Moment hierarchy for a compass-type model on an eight-coordinated tetragonal net, K = (1, 0.5)

Spins 1/2 with Pauli matrices σ = (X, Y, Z) sit on an infinite eight-coordinated tetragonal net. Its 3D cell has two sites (A1, A2), and A1(1,0,0) is A1 shifted by (1,0,0) cells. Each cell's eight bonds form two symmetry classes:
class 1, K₁ = 1: x-bonds A1–A1(1,0,0), A1–A1(0,1,0), A2–A2(1,0,0), A2–A2(0,1,0) (making sheets)
class 2, K₂ = 0.5: y-bonds A1–A2(1,1,1), A1–A2(1,−1,1); z-bonds A1–A2, A1–A2(2,0,0) (making separate nets)
H = Σ K σᵞᵢσᵞⱼ counts each bond once. Here γ is the bond's own axis. Bound the ground-state energy per site, e.

Bounds and proved ranges are rounded outwards (lower ends down, upper ends up). Gaps and percentages come from the printed numbers.

Let k₁, k₂ be the means of ⟨σᵞσᵞ⟩ over each class. Then e = 2k₁ + k₂. A symmetry that permutes the bonds' axes permutes X, Y and Z with them, by a rotation that includes time reversal if the permutation is odd. Squares give a first bound. Products are symmetrized, so that anticommuting strings cancel, and a string outside H is bounded by ±1.
Call A1 site 0 and A1(1,0,0), A1(−1,0,0), A1(0,1,0), A1(0,−1,0), A2(1,1,1), A2(1,−1,1), A2, A2(2,0,0) sites 1 to 8, with T₁ = X₀X₁+X₀X₂+X₀X₃+X₀X₄ and T₂ = Y₀Y₅+Y₀Y₆+Z₀Z₇+Z₀Z₈. For V = 4.2 + T₁ + 0.5 T₂,
  0 ≤ V² = 17.64 + 8.4 T₁ + 4.2 T₂ + T₁² + T₁T₂ + 0.25 T₂².
On average T₁ = 4k₁, T₂ = 4k₂, T₁² ≤ 16, T₁T₂ = 0 and T₂² ≤ 8, so 33.6 k₁ + 16.8 k₂ ≥ −35.64.
Multiplying by 5/84 gives e ≥ −2.1215.

Any state bounds e from above. These repeat a unit along the given cell vectors, perhaps with commuting or disjoint gates on top, so that interval arithmetic can evaluate them on the infinite lattice.
optimized unit | repeated by | e ≤
four unentangled spins | (1,1,0) (1,−1,0) (0,0,1) | −2 + 10⁻⁶
four spins with 16 commuting gates exp(−iθSᶻSᶻ), one a bond, in local axes | (1,1,0) (1,−1,0) (0,0,1) | −2.0310
one 16-site cluster | (2,−2,0) (1,1,1) (1,1,−1) | −2.0117
one 16-site cluster joined by four 4-site gates | (2,−2,0) (1,1,1) (1,1,−1) | −2.0117

The matrix ⟨P†Q⟩ over any list of operators is positive semidefinite in every state. A ground state averaged over symmetries keeps its energy, so entries can be equated under translations and 16 point operations, and many vanish or coincide by spin symmetries and time reversal. Optimizing over the remaining entries, or moments, is a semidefinite program, whose dual certificate is verified in interval arithmetic. The list is centred on A1, with 1 included, and reach is the sum of an operator's sites' distances from the centre, in bonds. For example, with A1, A1(1,0,0), A2(1,1,1), A2 as sites 0 to 3, the matrix's real part includes
P \ Q | X₀ | X₁ | iY₀Z₃ | iZ₀Y₂
X₀ | 1 | k₁ | −k₂ | k₂
X₁ | k₁ | 1 | 0 | 0
iY₀Z₃ | −k₂ | 0 | 1 | 0
iZ₀Y₂ | k₂ | 0 | 0 | 1

rung | operators added (how many) | moments | e ≥ | relative gap to −2.0310 | uncertified k₁, k₂ | seconds
1 | X, Y, Z to reach 1 (27); H's own bond strings to reach 1 (8) | 6 | −2.1214 | 4.5% | −0.94, −0.24 | <0.1
2 | X, Y, Z to reach 3 (333); H's own bond strings to reach 3 (64) | 155 | −2.1214 | 4.5% | −0.94, −0.24 | 0.1
3 | other Pauli strings on bonds to reach 3 (512) | 341 | −2.0361 | 0.25% | −0.98, −0.07 | 0.2
4 | products of spins two steps apart to reach 2 (522) | 912 | −2.0343 | 0.16% | −0.98, −0.07 | 0.7
5 | three-spin products to reach 3 (2268) | 1364 | −2.0317 | 0.034% | −0.98, −0.06 | 3
6 | H's own bond strings to reach 5 (248); other Pauli strings on bonds to reach 7 (5120) | 4352 | −2.0316 | 0.030% | −0.98, −0.06 | 44
Three-spin products live on connected triples.

Starting from rung 5's −2.0317, each group of operators is either dropped or extended by one shell, and the extensions' gains were used to choose rung 6:
operators | e ≥ if dropped | next reach (how many) | moments | e ≥ if extended
X, Y, Z | −2.0317 | 4 (735) | 1940 | −2.0317
H's own bond strings | −2.0317 | 5 (248) | 2176 | −2.0317
other Pauli strings on bonds | −2.0318 | 5 (1984) | 2261 | −2.0316
products of spins two steps apart | −2.0318 | not run | – | –
three-spin products | −2.0343 | not run | – | –

Rung 6 raises the −2.1215 worked out above to −2.0316, with a separate certificate that isn't printed. So −2.0316 ≤ e ≤ −2.0310. Diagonalizing 14 sites with periods (2,−1,−1) (1,2,0) (1,0,1) gives an uncertified −1.0463, which the upper bound rules out for the infinite lattice. Minimizing and maximizing a mean under rung 5 and e ≤ −2.0310 bounds it too.
symmetry-averaged mean | rung 6, uncertified | best trial state | proved range
k₁ | −0.984 | −0.985 | −0.989 to −0.978
k₂ | −0.064 | −0.062 | −0.074 to −0.054

At other values of K₂, rung 5 and a state with commuting gates, its repeating unit and angles chosen afresh for each row, give these bounds, beside the rung's uncertified means:
K₂ | e ≥ | e ≤ | relative gap | k₁ | k₂
−0.1 | −2.0013 | −2.0012 | 0.0050% | −1.00 | 0.01
0.1 | −2.0013 | −2.0012 | 0.0050% | −1.00 | −0.01
0.3 | −2.0114 | −2.0112 | 0.0099% | −0.99 | −0.04
0.7 | −2.0631 | −2.0605 | 0.13% | −0.97 | −0.09
0.9 | −2.1065 | −2.0993 | 0.34% | −0.94 | −0.13
1.3 | −2.2375 | −2.2031 | 1.6% | −0.85 | −0.21